# A lower bound from local energies: two C–H σ bonds of methylmagnesium chloride with its C–H6 bond stretched to 2.30 Å

Methylmagnesium chloride (CH₃ClMg, SMILES C[Mg]Cl), with its C–H6 bond stretched from 1.08 to 2.30 Å. Bond lengths in Å: C–H5 1.09. We keep 4 electrons in 4 atom-centred combinations of RHF/cc-pVDZ orbitals, and freeze the other 34. They are 1 = sp(C→H5), 2 = s(H5), 3 = p(C→H6), 4 = s(H6). Only the Coulomb integrals (pp|qq) and the larger exchange integrals (pq|pq) are kept, and the mean field of the others is included in h. Off-diagonal elements of h that are smaller than 20 millihartree are dropped.

H = Σ h_pq E_pq + ½ Σ (pq|rs) (E_pq E_rs − δ_qr E_ps), where E_pq = a†_p↑ a_q↑ + a†_p↓ a_q↓. It is defined by these rounded integrals, in units of 10 millihartree, with h_pq = h_qp and (pq|rs) = (qp|rs) = (rs|pq). Any others are zero.
h11 = −170, h22 = −138, h33 = −154, h44 = −115, h12 = −40, h13 = −4, h24 = −2, h34 = −9
(11|11) = 80, (11|22) = 50, (11|33) = 58, (11|44) = 23, (22|22) = 81, (22|33) = 36, (22|44) = 18, (33|33) = 60, (33|44) = 27, (44|44) = 58
(13|13) = 6

Proved bounds are rounded outwards, and the gaps between them come from the printed numbers. Means, estimates and other approximate numbers below are rounded one at a time, so a list of them can miss its exact total in the last digit, and one that shows as zero may just be small. The bounds and gains that are used to compare choices come from unrounded coefficients, so a proof with rounded ones can differ from them. Choices that are combined are tuned again together, so their gains do not simply add.

The aim is to bound the lowest energy E with two up and two down electrons from below, using only a guess at the sizes of the ground state's amplitudes.

## A trial state

For an upper bound use a Gutzwiller state ψ. Start from the determinant with these molecular orbitals, given as unnormalized combinations of orbitals 1 to 4:
two electrons in each of (23, 25, 1, 0) and (0, 0, 17, 50)
Expand it in occupations of the original orbitals, and multiply each term by g_p for every doubly occupied p, with g = (1, 0.7, 1, 0.2).
Let z1 be the number of electrons in orbital 1 minus one, m1 its up electrons minus its down electrons, and so on. Summing exactly over the determinants of ψ gives, after rounding,
⟨z⟩ ≈ (0.08, −0.08, −0.09, 0.09)
⟨z²⟩ ≈ (0.42, 0.42, 0.19, 0.19)
The off-diagonal elements of h contribute −92.18 to its energy and the rest of H −351.19, both rounded up, so E ≤ −443.37.

## One square for each pair of determinants

Choose any positive number u_I for each determinant I. If H connects I and J by the element t, take the vector v = u_J |I⟩ ± u_I |J⟩, with the sign of t. The nonnegative operator |t| v v†/(u_I u_J) has that same element, and has |t| u_J/u_I and |t| u_I/u_J on its diagonal. Subtracting one of these for every such pair leaves a diagonal operator, with the values
e_I = H_II − Σ_J |H_IJ| u_J/u_I, summed over J ≠ I.
So E is at least the lowest of these local energies, which is Barta's inequality. The off-diagonal elements of H are the h_pq, for an electron that moves between p and q, and the exchange integrals (pq|pq), for two opposite spins that change places or a pair that moves. Measure the local energies from −371, the lowest H_II, and write a determinant by what each orbital holds.

Taking every u = 1 gives Gershgorin's bound.

The lowest local energies are those of these determinants, and of any with the same sum:
|↑↓↑↓⟩: 0 − 2·40 − 2·9 = −98
|↑↓↓↑⟩: 6 − 2·40 − 2·9 − 2·4 − 6 − 2·2 = −110
|2002⟩: 31 − 2·40 − 2·9 − 2·4 − 6 − 2·2 = −85
So E ≥ −371 − 110 = −481. The mean local energy, weighted by u², is about −37.58.
That mean is the energy of u itself when the signs are ignored, so no choice of u can give a bound above it.

## Improving the guess

Raising u for a determinant raises its own local energy and lowers its neighbours'. So u should grow where the local energy is lowest. Take u to be a product of factors g^f, like a Jastrow factor, where each f is a simple function of the occupations. These are the families to try:
- each orbital's charge: z1, z2, z3, z4
- Gutzwiller factors: z1², z2², z3², z4²
- spins across the strong hops: m1 m2
- charges across the strong hops: z1 z2
- both ends of a strong hop charged: z1² z2²
- other pairs of charges: z1 z3, z1 z4, z2 z3, z3 z4
- other coupled spins: m1 m3, m2 m4, m3 m4
A family is promising if it accounts for much of the variation in the local energy. So each round shows the share of its variance, weighted by u², that a least-squares fit gains from the family. But the bound depends only on the lowest local energies, so a family helps only if it tells those determinants from their neighbours. The last column is the lowest local energy with that family added, when all the g are tuned to make it highest (computed, not proved). We take the best by that column, for up to four rounds. After each choice we tune the g with a preference for values near 1, round them, and then adjust them in steps of 0.01 to raise the bound. That preference, as well as the rounding, can leave the bound below the value in the table.

## Round 1

| family | share of the variance | lowest local energy |
| --- | --- | --- |
| each orbital's charge | 11% | −110.0 |
| Gutzwiller factors | 25% | −98.2 |
| spins across the strong hops | 31% | −96.8 |
| charges across the strong hops | 21% | −100.0 |
| both ends of a strong hop charged | 1% | −99.3 |
| other pairs of charges | 47% | −96.3 |
| other coupled spins | 39% | −94.2 |

Take other coupled spins. Tuning, rounding and adjusting the g gives
u = 1.1^(m1 m3) · 0.89^(m2 m4) · 0.65^(m3 m4)

The lowest local energies are those of these determinants, and of any with the same sum, where the ratios are shown rounded:
|↑↓↑↓⟩: 0 − 80·1.0215 − 18·0.6639 ≈ −93.67
|↑↓↓↑⟩: 6 − 80·0.979 − 18·0.636 − 8·0.715 − 6·0.423 − 4·0.579 ≈ −94.34
|2002⟩: 31 − 86·1.00000 − 18·1.53846 − 8·0.90909 − 4·1.12360 ≈ −94.46
So E ≥ −371 − 94.46 = −465.46. The mean local energy, weighted by u², is about −49.09.

## Round 2

| family | share of the variance | lowest local energy |
| --- | --- | --- |
| each orbital's charge | 10% | −89.7 |
| Gutzwiller factors | 20% | −90.2 |
| spins across the strong hops | 16% | −93.7 |
| charges across the strong hops | 3% | −94.2 |
| both ends of a strong hop charged | 9% | −94.1 |
| other pairs of charges | 47% | −89.3 |

Take other pairs of charges. Tuning, rounding and adjusting the g gives
u = 1.1^(m1 m3) · 0.92^(m2 m4) · 0.3^(m3 m4) · 1.86^(z1 z3) · 1.48^(z1 z4) · 1.25^(z2 z3) · 0.5^(z3 z4)

The lowest local energies are those of these determinants, and of any with the same sum, where the ratios are shown rounded:
|↑↓↑↓⟩: 0 − 80·0.9881 − 18·0.5929 ≈ −89.72
|↑↓02⟩: 23 − 40·1.0054 − 40·0.9946 − 9·1.6867 − 9·1.6469 − 4·0.3378 − 2·0.4000 ≈ −89.15
|0022⟩: 59 − 6·13.690 − 8·6.256 − 4·4.022 ≈ −89.28
So E ≥ −371 − 89.73 = −460.73. The mean local energy, weighted by u², is about −67.86.

## Round 3

| family | share of the variance | lowest local energy |
| --- | --- | --- |
| each orbital's charge | 17% | −87.3 |
| Gutzwiller factors | 40% | −79.3 |
| spins across the strong hops | 40% | −79.3 |
| charges across the strong hops | 40% | −79.3 |
| both ends of a strong hop charged | 39% | −79.5 |

Take Gutzwiller factors. Tuning, rounding and adjusting the g gives
u = 1.04^(m1 m3) · 0.98^(m2 m4) · 0.32^(m3 m4) · 1.53^(z1 z3) · 1.32^(z1 z4) · 1.34^(z2 z3) · 0.5^(z3 z4) · 0.97^(z1²) · 0.9^(z2²) · 0.99^(z3²) · 0.95^(z4²)

The lowest local energies are those of these determinants, and of any with the same sum, where the ratios are shown rounded:
|↑↓↓↑⟩: 6 − 80·0.88976 − 18·0.61348 − 8·0.20888 − 4·0.26813 − 6·0.10240 ≈ −79.58
|↑↓02⟩: 23 − 40·1.0093 − 40·0.7551 − 9·1.6932 − 9·1.6301 − 4·0.3711 − 2·0.3535 ≈ −79.68
|2002⟩: 31 − 80·0.9908 − 18·1.4371 − 8·0.4331 − 4·0.3374 − 6·0.0799 ≈ −79.43
So E ≥ −371 − 79.68 = −450.68. The mean local energy, weighted by u², is about −69.14.

## Round 4

| family | share of the variance | lowest local energy |
| --- | --- | --- |
| each orbital's charge | 31% | −74.5 |
| spins across the strong hops | 0% | −79.3 |
| charges across the strong hops | 0% | −79.3 |
| both ends of a strong hop charged | 2% | −78.4 |

Take each orbital's charge. Tuning, rounding and adjusting the g gives
u = 1.11^(m1 m3) · 0.92^(m2 m4) · 0.33^(m3 m4) · 1.55^(z1 z3) · 1.27^(z1 z4) · 1.39^(z2 z3) · 0.52^(z3 z4) · 1.04^(z1²) · 0.8^(z2²) · 0.92^(z3²) · 0.84^(z4²) · 0.95^(z1) · 0.87^(z2) · 0.94^(z3) · 1.29^(z4)

The lowest local energies are those of these determinants, and of any with the same sum, where the ratios are shown rounded:
|↑↓↓↑⟩: 6 − 40·0.9278 − 40·0.7781 − 9·0.6873 − 9·0.3649 − 4·0.2285 − 4·0.2237 − 6·0.1089 − 2·0.3025 − 2·0.1376 ≈ −75.05
|2002⟩: 31 − 80·0.9665 − 18·1.3046 − 8·0.4254 − 4·0.3213 − 6·0.0850 ≈ −75.00
|2020⟩: 83 − 80·1.2536 − 18·3.1869 ≈ −74.65
So E ≥ −371 − 75.05 = −446.05. The mean local energy, weighted by u², is about −71.29.

## Where the slack is

The bound is about 2.68 below the upper bound. In ψ the squares account for 1.93 of that, and local energies above the lowest for 0.74. Rounding accounts for the remaining 0.01. A perfect u would make all the local energies equal, and give about −444.29 (computed, not proved), which is the lowest energy if every off-diagonal element of H is made negative. The rest of the way to E is the price of ignoring the signs, which can't all be favourable around every loop of moves.

## Result

So −446.05 ≤ E ≤ −443.37 is proved for this Hamiltonian. The window is 2.68 wide (about 27 millihartree). Diagonalizing in floating point gives E ≈ −443.74, which isn't part of the proof.

# The same method for 8 electrons in 6 orbitals of methyl hydroperoxide with its O2–O3 bond stretched to 2.00 Å

Methyl hydroperoxide (CH₄O₂, SMILES COO, with its heavy atoms numbered from the left), with its O2–O3 bond stretched from 1.43 to 2.00 Å. Bond lengths in Å: C–H6 1.09. We keep 8 electrons in 6 atom-centred combinations of RHF/def2-SVP orbitals, and freeze the other 18. They are 1 = p(O2→O3), 2 = p(O3→O2), 3 = sp(O2), 4 = sp(C→H6), 5 = s(H6), 6 = pz(O3). Only the Coulomb integrals (pp|qq) and the larger exchange integrals (pq|pq) are kept, and the mean field of the others is included in h. Off-diagonal elements of h that are smaller than 30 millihartree are dropped.

H = Σ h_pq E_pq + ½ Σ (pq|rs) (E_pq E_rs − δ_qr E_ps), where E_pq = a†_p↑ a_q↑ + a†_p↓ a_q↓. It is defined by these rounded integrals, in units of 10 millihartree, with h_pq = h_qp and (pq|rs) = (qp|rs) = (rs|pq). Any others are zero.
h11 = −346, h22 = −323, h33 = −381, h44 = −246, h55 = −202, h66 = −312, h12 = −11, h13 = −6, h14 = 12, h23 = −7, h45 = −40
(11|11) = 82, (11|22) = 32, (11|33) = 74, (11|44) = 33, (11|55) = 25, (11|66) = 28, (22|22) = 79, (22|33) = 28, (22|44) = 19, (22|55) = 14, (22|66) = 71, (33|33) = 89, (33|44) = 30, (33|55) = 24, (33|66) = 25, (44|44) = 81, (44|55) = 50, (44|66) = 17, (55|55) = 80, (55|66) = 14, (66|66) = 79
(13|13) = 11, (26|26) = 4

The aim is to bound the lowest energy E with four up and four down electrons from below, using only a guess at the sizes of the ground state's amplitudes.

## A trial state

For an upper bound use a Gutzwiller state ψ. Start from the determinant with these molecular orbitals, given as unnormalized combinations of orbitals 1 to 6:
two electrons in each of (8, 20, 0, −1, 0, 0), (0, 0, 1, 0, 0, 0), (−3, 2, 0, 20, 20, 0) and (0, 0, 0, 0, 0, 1)
Expand it in occupations of the original orbitals, and multiply each term by g_p for every doubly occupied p, with g = (0.95, 0.15, 0.9, 0.95, 0.75, 1).
Summing exactly over the determinants of ψ gives, after rounding,
⟨z⟩ ≈ (0.01, 0.00, 1.00, 0.08, −0.10, 1.00)
⟨z²⟩ ≈ (0.14, 0.13, 1.00, 0.42, 0.42, 1.00)
The off-diagonal elements of h contribute −95.659 to its energy and the rest of H −1486.577, both rounded up, so E ≤ −1582.23.

## One square for each pair of determinants

The off-diagonal elements of H are the h_pq, for an electron that moves between p and q, and the exchange integrals (pq|pq), for two opposite spins that change places or a pair that moves. Measure the local energies from −1505, the lowest H_II, and write a determinant by what each orbital holds.

Taking every u = 1 gives Gershgorin's bound.

The lowest local energies are those of these determinants, and of any with the same sum:
|↑↓2↓↑2⟩: 0 − 2·40 − 2·12 − 2·11 − 7 − 6 = −139
|↑↓2↑↓2⟩: 0 − 2·40 − 2·11 − 7 − 6 = −115
|↑22↓↑↓⟩: 1 − 2·40 − 2·12 − 11 − 6 = −120
So E ≥ −1505 − 139 = −1644. The mean local energy, weighted by u², is about 29.53.

## Improving the guess

Take u to be a product of factors g^f, like a Jastrow factor, where each f is a simple function of the occupations. These are the families to try:
- each orbital's charge: z1, z2, z3, z4, z5, z6
- Gutzwiller factors: z1², z2², z3², z4², z5², z6²
- spins across the strong hops: m4 m5
- charges across the strong hops: z4 z5
- both ends of a strong hop charged: z4² z5²
- other pairs of charges: z1 z2, z1 z3, z1 z4, z1 z6, z2 z6, z3 z4
- other coupled spins: m1 m2, m1 m3, m1 m4, m2 m3, m2 m6
The last column is the lowest local energy with that family added, when all the g are tuned to make it highest (computed, not proved).

## Round 1

| family | share of the variance | lowest local energy |
| --- | --- | --- |
| each orbital's charge | 65% | −130.2 |
| Gutzwiller factors | 27% | −107.0 |
| spins across the strong hops | 10% | −123.3 |
| charges across the strong hops | 52% | −126.3 |
| both ends of a strong hop charged | 16% | −126.3 |
| other pairs of charges | 12% | −125.5 |
| other coupled spins | 1% | −105.1 |

Take other coupled spins. Tuning, rounding and adjusting the g gives
u = 0.54^(m1 m2) · 1.66^(m1 m3) · 0.93^(m1 m4) · 0.96^(m2 m3) · 2.5^(m2 m6)

The lowest local energies are those of these determinants, and of any with the same sum, where the ratios are shown rounded:
|↑22↓↑↓⟩: 1 − 110·0.930 − 11·0.372 ≈ −105.39
|022↑↓2⟩: 46 − 103·1.0000 − 11·1.9912 − 11·1.7222 − 6·0.6478 − 6·0.5602 ≈ −105.10
|2↑2↓↑↓⟩: 48 − 84·1.00 − 11·2.69 − 12·1.85 − 7·2.50 ≈ −105.29
So E ≥ −1505 − 105.4 = −1610.4. The mean local energy, weighted by u², is about 68.14.

## Round 2

| family | share of the variance | lowest local energy |
| --- | --- | --- |
| each orbital's charge | 42% | −100.8 |
| Gutzwiller factors | 23% | −96.5 |
| spins across the strong hops | 3% | −101.2 |
| charges across the strong hops | 37% | −102.7 |
| both ends of a strong hop charged | 19% | −102.7 |
| other pairs of charges | 5% | −103.3 |

Take Gutzwiller factors. Tuning, rounding and adjusting the g gives
u = 0.41^(m1 m2) · 0.72^(m1 m3) · 0.95^(m1 m4) · 0.33^(m2 m3) · 2.43^(m2 m6) · 1.14^(z1²) · 1.52^(z2²) · 3.86^(z3²) · 0.97^(z4²) · 0.92^(z5²)

The lowest local energies are those of these determinants, and of any with the same sum, where the ratios are shown rounded:
|2↑↓↓↑2⟩: 42 − 80·0.8924 − 14·1.9362 − 12·1.4942 − 6·2.5890 − 11·0.6433 ≈ −97.04
|022202⟩: 61 − 80·1.1206 − 22·1.4076 − 24·0.9519 − 11·1.0000 − 12·0.3156 ≈ −97.25
|↑2↓202⟩: 101 − 40·1.17955 − 40·1.06455 − 12·3.16829 − 7·4.45956 − 11·1.63636 − 11·1.00000 − 12·0.84619 ≈ −97.15
So E ≥ −1505 − 97.25 = −1602.25. The mean local energy, weighted by u², is about 28.10.

## Round 3

| family | share of the variance | lowest local energy |
| --- | --- | --- |
| each orbital's charge | 47% | −89.7 |
| spins across the strong hops | 0% | −94.9 |
| charges across the strong hops | 47% | −90.3 |
| both ends of a strong hop charged | 0% | −90.0 |
| other pairs of charges | 5% | −86.3 |

Take other pairs of charges. Tuning, rounding and adjusting the g gives
u = 0.5^(m1 m2) · 0.83^(m1 m3) · 0.95^(m1 m4) · 0.41^(m2 m3) · 2.68^(m2 m6) · 0.8^(z1²) · 0.85^(z2²) · 2.27^(z3²) · 0.81^(z4²) · 1.04^(z5²) · 0.69^(z1 z2) · 1.14^(z1 z3) · 0.91^(z1 z4) · 0.83^(z1 z6) · 0.91^(z2 z6) · 1.11^(z3 z4)

The lowest local energies are those of these determinants, and of any with the same sum, where the ratios are shown rounded:
|↑2202↓⟩: 42 − 40·1.38701 − 40·1.25178 − 12·1.39372 − 11·0.43995 − 6·0.29662 ≈ −86.90
|022202⟩: 61 − 80·0.9732 − 22·1.9202 − 24·0.8695 − 12·0.3551 − 11·0.2204 ≈ −86.65
|2↑202↓⟩: 86 − 80·1.199 − 12·2.879 − 11·2.273 − 12·0.720 − 7·0.674 − 4·1.000 ≈ −86.83
So E ≥ −1505 − 86.9 = −1591.9. The mean local energy, weighted by u², is about 42.05.

## Round 4

| family | share of the variance | lowest local energy |
| --- | --- | --- |
| each orbital's charge | 40% | −82.0 |
| spins across the strong hops | 0% | −84.3 |
| charges across the strong hops | 35% | −83.1 |
| both ends of a strong hop charged | 0% | −82.9 |

Take each orbital's charge. Tuning, rounding and adjusting the g gives
u = 0.39^(m1 m2) · 0.58^(m1 m3) · 0.97^(m1 m4) · 0.54^(m2 m3) · 1.97^(m2 m6) · 0.53^(z1²) · 0.83^(z2²) · 1.66^(z3²) · 0.96^(z4²) · 0.87^(z5²) · 0.37^(z1 z2) · 0.41^(z1 z3) · 0.92^(z1 z4) · 0.5^(z1 z6) · 0.6^(z2 z6) · 2.75^(z1) · 0.98^(z2) · 1.27^(z3) · 0.5^(z4) · 0.44^(z5) · 1.36^(z6)

The lowest local energies are those of these determinants, and of any with the same sum, where the ratios are shown rounded:
|↑↓2↓↑2⟩: 0 − 40·0.92062 − 40·0.71293 − 11·0.46912 − 11·0.43122 − 12·0.23589 − 12·0.18556 − 6·0.24216 − 7·0.15566 ≈ −82.85
|↑22↓↑↓⟩: 1 − 40·0.92062 − 40·0.71293 − 12·0.64296 − 12·0.44759 − 11·0.36174 − 6·0.24812 ≈ −82.90
|2↑2↓↑↓⟩: 48 − 40·0.873 − 40·0.799 − 11·2.764 − 12·2.060 − 7·0.686 − 4·1.000 ≈ −82.81
So E ≥ −1505 − 82.9 = −1587.9. The mean local energy, weighted by u², is about −46.85.

## Where the slack is

The bound is about 5.67 below the upper bound. In ψ the squares account for 4.69 of that, and local energies above the lowest for 0.97. Rounding accounts for the remaining 0.01. A perfect u would give about −1585.06 (computed, not proved), which is the lowest energy if every off-diagonal element of H is made negative. The rest of the way to E is the price of ignoring the signs, which can't all be favourable around every loop of moves.

## Result

So −1587.90 ≤ E ≤ −1582.23 is proved for this Hamiltonian. The window is 5.67 wide (about 57 millihartree). Diagonalizing in floating point gives E ≈ −1582.76, which isn't part of the proof.

# The same method for 8 electrons in 6 orbitals of methyl hydroperoxide with its O2–O3 bond stretched to 2.40 Å

Methyl hydroperoxide (CH₄O₂, SMILES COO, with its heavy atoms numbered from the left), with its O2–O3 bond stretched from 1.43 to 2.40 Å. Bond lengths in Å: C–H6 1.09. We keep 8 electrons in 6 atom-centred combinations of RHF/def2-SVP orbitals, and freeze the other 18. They are 1 = p(O2→O3), 2 = p(O3→O2), 3 = sp(O2), 4 = sp(C→H6), 5 = s(H6), 6 = pz(O3). Only the Coulomb integrals (pp|qq) and the larger exchange integrals (pq|pq) are kept, and the mean field of the others is included in h. Off-diagonal elements of h that are smaller than 30 millihartree are dropped.

H = Σ h_pq E_pq + ½ Σ (pq|rs) (E_pq E_rs − δ_qr E_ps), where E_pq = a†_p↑ a_q↑ + a†_p↓ a_q↓. It is defined by these rounded integrals, in units of 10 millihartree, with h_pq = h_qp and (pq|rs) = (qp|rs) = (rs|pq). Any others are zero.
h11 = −326, h22 = −301, h33 = −370, h44 = −240, h55 = −198, h66 = −296, h12 = −6, h13 = −3, h14 = 12, h23 = −4, h45 = −40
(11|11) = 79, (11|22) = 26, (11|33) = 74, (11|44) = 33, (11|55) = 25, (11|66) = 23, (22|22) = 76, (22|33) = 24, (22|44) = 17, (22|55) = 13, (22|66) = 69, (33|33) = 89, (33|44) = 30, (33|55) = 23, (33|66) = 22, (44|44) = 81, (44|55) = 50, (44|66) = 16, (55|55) = 80, (55|66) = 12, (66|66) = 79
(13|13) = 12, (26|26) = 4

The aim is to bound the lowest energy E with four up and four down electrons from below, using only a guess at the sizes of the ground state's amplitudes.

## A trial state

For an upper bound use a Gutzwiller state ψ. Start from the determinant with these molecular orbitals, given as unnormalized combinations of orbitals 1 to 6:
two electrons in each of (13, 50, 1, −2, −1, 0), (1, 0, 50, 0, 0, 0), (−5, 3, 0, 24, 25, 0) and (0, 0, 0, 0, 0, 1)
Expand it in occupations of the original orbitals, and multiply each term by g_p for every doubly occupied p, with g = (0.8, 0.05, 1, 0.95, 0.7, 1).
Summing exactly over the determinants of ψ gives, after rounding,
⟨z⟩ ≈ (0.02, 0.00, 1.00, 0.07, −0.09, 1.00)
⟨z²⟩ ≈ (0.06, 0.04, 1.00, 0.41, 0.41, 1.00)
The off-diagonal elements of h contribute −85.23 to its energy and the rest of H −1436.70, both rounded up, so E ≤ −1521.93.

## One square for each pair of determinants

The off-diagonal elements of H are the h_pq, for an electron that moves between p and q, and the exchange integrals (pq|pq), for two opposite spins that change places or a pair that moves. Measure the local energies from −1451, the lowest H_II, and write a determinant by what each orbital holds.

Taking every u = 1 gives Gershgorin's bound.

The lowest local energies are those of these determinants, and of any with the same sum:
|↑↓2↓↑2⟩: 0 − 2·40 − 2·12 − 2·6 − 4 − 3 = −123
|↑↓2↑↓2⟩: 0 − 2·40 − 2·6 − 4 − 3 = −99
|↑22↓↑↓⟩: 1 − 2·40 − 2·12 − 6 − 3 = −112
So E ≥ −1451 − 123 = −1574. The mean local energy, weighted by u², is about 43.25.

## Improving the guess

Take u to be a product of factors g^f, like a Jastrow factor, where each f is a simple function of the occupations. These are the families to try:
- each orbital's charge: z1, z2, z3, z4, z5, z6
- Gutzwiller factors: z1², z2², z3², z4², z5², z6²
- spins across the strong hops: m4 m5
- charges across the strong hops: z4 z5
- both ends of a strong hop charged: z4² z5²
- other pairs of charges: z1 z2, z1 z3, z1 z4, z1 z5, z2 z6, z3 z4
- other coupled spins: m1 m2, m1 m3, m1 m4, m2 m3, m2 m6
The last column is the lowest local energy with that family added, when all the g are tuned to make it highest (computed, not proved).

## Round 1

| family | share of the variance | lowest local energy |
| --- | --- | --- |
| each orbital's charge | 66% | −118.1 |
| Gutzwiller factors | 27% | −93.8 |
| spins across the strong hops | 9% | −104.9 |
| charges across the strong hops | 51% | −108.5 |
| both ends of a strong hop charged | 15% | −108.5 |
| other pairs of charges | 10% | −108.8 |
| other coupled spins | 1% | −96.6 |

Take Gutzwiller factors. Tuning, rounding and adjusting the g gives
u = 0.85^(z1²) · 0.75^(z2²) · 4.33^(z3²) · 0.92^(z4²) · 0.9^(z5²)

The lowest local energies are those of these determinants, and of any with the same sum, where the ratios are shown rounded:
|↑↓2↓↑2⟩: 0 − 80·0.8280 − 24·0.7820 − 12·0.6375 − 4·0.1732 − 3·0.1963 ≈ −93.94
|022202⟩: 66 − 80·1.2077 − 24·1.2788 − 12·1.5686 − 12·1.0000 − 6·0.2717 ≈ −93.76
|2↑↓022⟩: 80 − 80·1.20773 − 24·1.27877 − 8·3.24750 − 3·5.09412 − 6·0.88235 ≈ −93.87
So E ≥ −1451 − 93.94 = −1544.94. The mean local energy, weighted by u², is about 29.21.

## Round 2

| family | share of the variance | lowest local energy |
| --- | --- | --- |
| each orbital's charge | 57% | −88.0 |
| spins across the strong hops | 2% | −84.8 |
| charges across the strong hops | 50% | −83.9 |
| both ends of a strong hop charged | 1% | −81.4 |
| other pairs of charges | 13% | −80.2 |
| other coupled spins | 1% | −85.1 |

Take other pairs of charges. Tuning, rounding and adjusting the g gives
u = 0.58^(z1²) · 0.59^(z2²) · 2.55^(z3²) · 0.99^(z4²) · 0.81^(z5²) · 0.86^(z1 z2) · 0.9^(z1 z3) · 1.44^(z1 z4) · 1.61^(z1 z5) · 0.91^(z2 z6) · 1.07^(z3 z4)

The lowest local energies are those of these determinants, and of any with the same sum, where the ratios are shown rounded:
|↑↓2022⟩: 38 − 80·1.3343 − 12·0.4326 − 6·0.4400 − 6·0.3598 − 4·0.2253 − 3·0.2721 ≈ −80.45
|↑2202↓⟩: 39 − 80·1.3343 − 12·0.5030 − 6·0.9892 − 3·0.2340 ≈ −80.42
|22↑02↓⟩: 82 − 80·1.1154 − 24·1.8112 − 4·4.2272 − 3·4.2733 ≈ −80.43
So E ≥ −1451 − 80.46 = −1531.46. The mean local energy, weighted by u², is about 51.90.

## Round 3

| family | share of the variance | lowest local energy |
| --- | --- | --- |
| each orbital's charge | 35% | −77.3 |
| spins across the strong hops | 1% | −77.1 |
| charges across the strong hops | 32% | −79.1 |
| both ends of a strong hop charged | 0% | −77.8 |
| other coupled spins | 1% | −75.9 |

Take other coupled spins. Tuning, rounding and adjusting the g gives
u = 0.61^(z1²) · 0.69^(z2²) · 2.65^(z3²) · 0.98^(z4²) · 0.85^(z5²) · 0.78^(z1 z2) · 0.95^(z1 z3) · 1.3^(z1 z4) · 1.45^(z1 z5) · 0.99^(z2 z6) · 1.07^(z3 z4) · 0.68^(m1 m2) · 0.98^(m1 m3) · 0.95^(m1 m4) · 0.61^(m2 m3) · 2.08^(m2 m6)

The lowest local energies are those of these determinants, and of any with the same sum, where the ratios are shown rounded:
|↑↓2↑↓2⟩: 0 − 40·0.9382 − 40·0.8195 − 6·0.4025 − 6·0.3706 − 3·0.2701 − 4·0.1789 ≈ −76.47
|↑22↓↑↓⟩: 1 − 40·0.8467 − 40·0.7396 − 12·0.6308 − 12·0.3025 − 6·0.3836 − 3·0.1706 ≈ −76.47
|2↑↓↓↑2⟩: 43 − 40·0.929 − 40·0.747 − 12·2.315 − 3·3.702 − 4·1.372 − 6·0.734 − 4·0.907 ≈ −76.45
So E ≥ −1451 − 76.48 = −1527.48. The mean local energy, weighted by u², is about 43.58.

## Round 4

| family | share of the variance | lowest local energy |
| --- | --- | --- |
| each orbital's charge | 46% | −73.6 |
| spins across the strong hops | 0% | −74.2 |
| charges across the strong hops | 42% | −74.3 |
| both ends of a strong hop charged | 0% | −74.1 |

Take each orbital's charge. Tuning, rounding and adjusting the g gives
u = 0.64^(z1²) · 0.6^(z2²) · 1.81^(z3²) · 0.97^(z4²) · 0.86^(z5²) · 0.74^(z1 z2) · 0.67^(z1 z3) · 1.6^(z1 z4) · 1.84^(z1 z5) · 0.58^(z2 z6) · 0.97^(z3 z4) · 0.61^(m1 m2) · 0.95^(m1 m3) · 0.96^(m1 m4) · 0.77^(m2 m3) · 2.23^(m2 m6) · 0.99^(z1) · 1.26^(z2) · 1.99^(z3) · 0.59^(z4) · 0.53^(z5) · 1.29^(z6)

The lowest local energies are those of these determinants, and of any with the same sum, where the ratios are shown rounded:
|↑↓2↑↓2⟩: 0 − 40·0.93831 − 40·0.80473 − 6·0.36328 − 6·0.29927 − 3·0.14516 − 4·0.07817 ≈ −74.45
|2↑↓↓↑2⟩: 43 − 40·0.8618 − 40·0.8075 − 3·6.8889 − 12·1.4067 − 4·2.0617 − 6·0.5843 − 4·0.3392 ≈ −74.43
|022↑↓2⟩: 47 − 40·1.035895 − 40·0.671776 − 6·2.986833 − 6·2.752665 − 12·1.299899 − 12·0.135528 − 3·0.233472 − 3·0.215168 ≈ −74.31
So E ≥ −1451 − 74.45 = −1525.45. The mean local energy, weighted by u², is about −32.32.

## Where the slack is

The bound is about 3.52 below the upper bound. In ψ the squares account for 2.69 of that, and local energies above the lowest for 0.83. A perfect u would give about −1522.82 (computed, not proved), which is the lowest energy if every off-diagonal element of H is made negative. The rest of the way to E is the price of ignoring the signs, which can't all be favourable around every loop of moves.

## Result

So −1525.45 ≤ E ≤ −1521.93 is proved for this Hamiltonian. The window is 3.52 wide (about 35 millihartree). Diagonalizing in floating point gives E ≈ −1522.35, which isn't part of the proof.